An infinite checkerboard sheet of RbBr, with a cell of 8.6 bohr and model ions

The sheet has two perpendicular axes of 8.6 bohr, and each cell holds Rb at (0, 0, 0) and Br at (1/2, 1/2, 0), given as two fractions of those axes and a height z in bohr. The atoms are clamped model ions, with Z = 1, r_c = 2.2 for Rb, and Z = 7, r_c = 0.8 for Br. They repel as point charges, and attract an electron by −Z[erf(2r/r_c + 2) + erf(2r/r_c − 2)]/2r. Electrons, N = 8 per cell, move in all of three-dimensional space with kinetic energy p²/2 and repulsion 1/r (atomic units). Bound the ground-state energy per cell, e, in the limit of large periodic supercells. Then do the same for a second geometry (flat honeycomb sheet), with N = 8. That sheet has two axes of 10 bohr at 120°, and each cell holds Rb at (1/3, 2/3, 0) and Br at (2/3, 1/3, 0), given as two fractions of those axes and a height z in bohr.

Bounds are rounded outwards (lower ones down, upper ones up). Gaps, percentages and bounds on energy differences come from the printed numbers.

From below. Replace the repulsion by erf(r/s)/r with s = 2.2, which is smaller and has a positive Fourier transform. Its energy then lies above its tangent at any reference charge (Onsager). Neutralize each ion by Gaussian clouds ∝ exp(−r²/w²), with the charges Rb 1 (w = 3.5); Br 7 (w = 1.3). The electrons become independent, and a cloud of charge q adds q erf(r/√(w² + s²))/r to its ion's potential, which makes it short-ranged:

r | 0.7 | 1 | 3 | 4 | 6
Rb | 0.23 | 0.21 | −0.051 | −0.040 | −0.0067
Br | −0.60 | −2.4 | −0.23 | −0.047 | −0.0010

The constants per cell are −N/(s√π) = −2.0516 for the electrons' self-energy, −9.7466 for the clouds', and 0.2236 from the leftover repulsions Σqq′ erfc(d/√(w² + w′² + s²))/d between sites at distance d. They come from these pairs, at unrounded d:

pair | d | number per cell | energy
Rb–Br | 6.081 | 4 | 0.2173
Rb–Rb | 8.600 | 2 | 0.0058
Br–Br | 8.600 | 2 | 0.0003
Rb–Rb | 12.16 | 2 | 0.0002
others | – | – | 4×10⁻⁵

Neumann walls can only lower the levels, so cut space at a centred slab of thickness 10. Outside it the potential exceeds −0.0263, so nothing there lies below the Fermi level, −0.501. Each screened ion's potential is negative from the walls on, so adding its mirror images lowers the potential inside and makes it periodic. Those bands are certified with 2804 cosine and plane waves, where a Schur complement for the others costs 0.0063, and on 64 k-points, where concavity in k costs 0.017. With both allowances they sum to at least −5.2149, and the occupied ones, with all but the farthest waves' part of that complement, are:

band | parity | near k = 0 | sampled range | electrons | energy
1 | even in z | −1.078 | −1.078 to −1.077 | 2 | −2.1553
2 | even in z | −0.508 | −0.513 to −0.508 | 2 | −1.0225
3 | even in z | −0.508 | −0.512 to −0.508 | 2 | −1.0180
4 | odd in z | −0.502 | −0.502 to −0.501 | 2 | −1.0021
The energies total −5.1979. Concavity, the farthest waves and rounding take off another 0.0170.

From above. Take Bloch orbitals that vanish on the walls (2591 waves, periodic parts frozen around each of 16 k-points). Confining the electric field to the slab can only raise its energy (Thomson), which bounds the electrostatics by an Ewald sum over mirror images, whose cores only repel. The freezing damps exchange at separation r by no more than a factor 1 − (r/18)², and what lies beyond is negative and dropped.

trial state | kinetic | ions and Hartree ≤ | exchange ≤ | e ≤ | time
unpolarized | 4.4657 | −15.3503 | −2.5648 | −13.449 | 7 s

The lower bound depends on the clouds as follows, each with its own s. The sums list the three constants in the order above, and gaps are relative to the trial state's exchange energy.

clouds | s | constants + bands | e ≥ | gap to −13.449, over 2.5648 | time
points (w = 0) | 2.2 | −2.0516 − 12.8225 + 0.0004 − 2.6696 | −17.544 | 160% | 5 s
Rb 1 (w = 3.6); Br 7 (w = 1.3) | 2.2 | −2.0516 − 9.7441 + 0.2439 − 5.2377 | −16.790 | 130% | 4 s
Rb 1 (w = 3.5); Br 7 (w = 1.3) | 2.2 | −2.0516 − 9.7466 + 0.2236 − 5.2149 | −16.790 | 130% | 4 s

At fixed clouds, s trades two losses, measured here in the best trial state: the dropped repulsion erfc(r/s)/r, mirror images included, and the energy of the density's fluctuations about its mean.

s | dropped repulsion | fluctuations | constants + bands | e ≥
0.99 | 0.532 | 2.39 | −4.5591 − 13.3513 + 0.1235 − 0.4119 | −18.199
1.5 | 1.18 | 1.15 | −3.0090 − 11.7602 + 0.1545 − 1.4928 | −16.108
2.2 | 2.26 | 0.538 | −2.0516 − 9.7466 + 0.2236 − 5.2149 | −16.790
2.8 | 3.21 | 0.322 | −1.6120 − 8.3525 + 0.3123 − 8.2584 | −17.911
3.3 | 3.95 | 0.224 | −1.3677 − 7.4131 + 0.4138 − 10.4471 | −18.815

The walls can also be moved in. The spreads are the electrons' uncertified rms z.

slab | potential outside ≥ | e ≥ (Neumann) | spread | e ≤ (Dirichlet) | spread
6 | −0.334 | −17.032 | 1.13 | −13.128 | 1.08
8 | −0.0922 | −16.809 | 1.09 | −13.399 | 1.21
10 | −0.0263 | −16.790 | 1.07 | −13.449 | 1.28

So −16.108 ≤ e ≤ −13.449, a gap of 0.332 per electron. Per cell it is 104% of the trial exchange energy and 20% of the upper bound's size. Narrowing the slab to 6 costs 0.242 below and 0.321 above. The scan improves on the first choice, s = 2.2. At s = 1.5 the two losses make up 44.4% and 43.2% of the gap, and the band sum's allowances, 0.020 there, 0.8%, which leaves 11.6% for the rest.

The second sheet. With s = 2.2 and the clouds Rb 0.5 (w = 3.6) + 0.5 (w = 3.5); Br 7 (w = 1.3), the pair terms include 0.2254 from 3 Rb–Br at 5.774, 0.0030 from 3 Rb–Rb at 10.00 and 0.0003 from 3 Rb–Br at 11.55. In a slab of 10, the floor outside is −0.0267 and the bands fill to −0.502:

band | parity | near k = 0 | sampled range | electrons | energy
1 | even in z | −1.079 | −1.079 to −1.078 | 2 | −2.1570
2 | even in z | −0.509 | −0.511 to −0.509 | 2 | −1.0202
3 | even in z | −0.509 | −0.510 to −0.509 | 2 | −1.0189
4 | odd in z | −0.502 | about −0.502 | 2 | −1.0038
The energies total −5.1999. Concavity, the farthest waves and rounding take off another 0.0112.

trial state | kinetic | ions and Hartree ≤ | exchange ≤ | e ≤ | time
unpolarized | 4.4677 | −15.3471 | −2.5672 | −13.446 | 13 s

clouds | s | constants + bands | e ≥ | gap to −13.446, over 2.5672 | time
points (w = 0) | 2.2 | −2.0516 − 12.8225 + 0.0007 − 2.6606 | −17.534 | 159% | 22 s
Rb 1 (w = 3.6); Br 7 (w = 1.3) | 2.2 | −2.0516 − 9.7441 + 0.2378 − 5.2214 | −16.780 | 130% | 21 s
Rb 0.5 (w = 3.6) + 0.5 (w = 3.5); Br 7 (w = 1.3) | 2.2 | −2.0516 − 9.7453 + 0.2287 − 5.2111 | −16.780 | 130% | 22 s

s | dropped repulsion | fluctuations | constants + bands | e ≥
0.99 | 0.533 | 2.39 | −4.5591 − 13.3498 + 0.1353 − 0.4111 | −18.185
1.5 | 1.18 | 1.15 | −3.0090 − 11.7588 + 0.1649 − 1.4920 | −16.095
2.2 | 2.26 | 0.537 | −2.0516 − 9.7453 + 0.2287 − 5.2111 | −16.780
2.8 | 3.19 | 0.321 | −1.6120 − 8.3514 + 0.3061 − 8.2403 | −17.898
3.3 | 3.91 | 0.223 | −1.3677 − 7.4122 + 0.3877 − 10.3960 | −18.789

slab | potential outside ≥ | e ≥ (Neumann) | spread | e ≤ (Dirichlet) | spread
6 | −0.333 | −17.025 | 1.13 | −13.125 | 1.08
8 | −0.0924 | −16.799 | 1.08 | −13.396 | 1.21
10 | −0.0267 | −16.780 | 1.07 | −13.446 | 1.28

So −16.095 ≤ e ≤ −13.446, a gap of 0.331 per electron. Per formula unit, the second energy minus the first lies between −2.646 and 2.662, though the upper bounds alone differ by 0.003.